Quantum Max Cut on a polyhedron of 4 triangles and 3 quadrilaterals

On 7 qubits, hᵢⱼ = (1 − SWAPᵢⱼ)/2 projects on a singlet. Bound the top eigenvalue λ of Σ hᵢⱼ over the 12 edges 1–2, 1–4, 1–7, 2–3, 2–6, 3–4, 3–5, 4–5, 4–7, 5–6, 5–7, 6–7.

Bounds are rounded outwards (lower ones down, upper ones up). Percentages come from the printed bounds, and the share of λ that the matching achieves is rounded down.

Any state's score bounds λ from below. A maximum cut, {1,3,6,7} | {2,4,5}, misses 1–7, 4–5, 6–7, and scores 9/2 as a product state. Singlets on the matching 1–7, 2–6, 3–5 leave 1/4 on the other edges, and score 3 + 9/4 = 5.25.

From above, a star of d edges has Σh ≤ (d+1)/2, so the positive parts of 2⟨h⟩ − 1 form a fractional matching. Its dual, yᵢ + yⱼ ≥ 1 with y = 1/2 on every vertex, gives λ ≤ (12 + 3.5)/2 = 7.75.

Squares of Hermitian operators are nonnegative, and expand by h² = h and {hᵢⱼ, hᵢₖ} = (hᵢⱼ + hᵢₖ − hⱼₖ)/2. Images are under the 6 symmetries generated by (3 6)(4 7) and (1 3)(5 7).
  (2 − (h₁₂ + h₂₃ + h₂₆))² = 4 − 2(h₁₂ + h₂₃ + h₂₆) − 0.5(h₁₃ + h₁₆ + h₃₆), weight 3
  (3 − 2(h₁₄ + h₁₇ + h₄₇))² = 9 − 6(h₁₄ + h₁₇ + h₄₇), weight 1, 3 images
The weighted sum is ≥ 0, with constant 3×4 + 3×9 = 39. Dropping non-edges, each coefficient of −h should reach 6:
  1–2, 2–3, 2–6: 3×2 = 6
  1–4, 1–7, 3–4, 3–5, 5–6, 6–7: 6
  4–5, 4–7, 5–7: 6
So λ ≤ 39/6 = 6.5.

Diagonalization certifies 6.07077 ≤ λ ≤ 6.07078. Measured from the lower end, the stars are 28% off and these squares 7.1%. At level k of a hierarchy, a semidefinite program finds the best sum of squares of degree-k polynomials in Paulis or swaps:
  Pauli level 1 (6 moments): λ ≤ 8.1895, 35% off
  swap level 1 (28 moments): λ ≤ 6.3662, 4.9% off
  Pauli level 2 (28 moments): λ ≤ 6.3157, 4.0% off
  swap level 2 (51 moments, 0.3 s): λ ≤ 6.07078, <0.001% off

Uncertified ⟨h⟩ at swap level 1 (in brackets, one of several top eigenstates, symmetrized), for one edge of each symmetry class: 0.64 (0.64) on 1–2, 0.54 (0.47) on 1–4, 0.39 (0.44) on 4–5. The relaxation puts 7.775 on the 21 pairs within {1…7}, where a total spin ≥ 1/2 allows (7 − 1)(7 + 3)/8 = 7.5. That constraint alone gives 6.2025, closing 55% of the gap.

Total spin 7/2 scores 0. For each lower total spin S, the top eigenvalue, and its bound from swap level 1 with ⟨hS²⟩ = S(S+1)⟨h⟩ imposed:
  S = 5/2, irrep [6,1], dimension 7 − 1 = 6: x/2 ≈ 2.707, where x² − 8x + 14 = 0; bound 2.829
  S = 3/2, irrep [5,2], dimension 21 − 7 = 14: x/2 ≈ 4.855, where x³ − 22x² + 156x − 356 = 0; bound 4.965
  S = 1/2, irrep [4,3], dimension 35 − 21 = 14: x/2 ≈ 6.071, where x⁴ − 34x³ + 420x² − 2228x + 4260 = 0; bound 6.199
Only S = 1/2 has a bound reaching λ.

By the printed squares alone, the matching achieves 5.25/6.5 ≥ 80.7% of λ.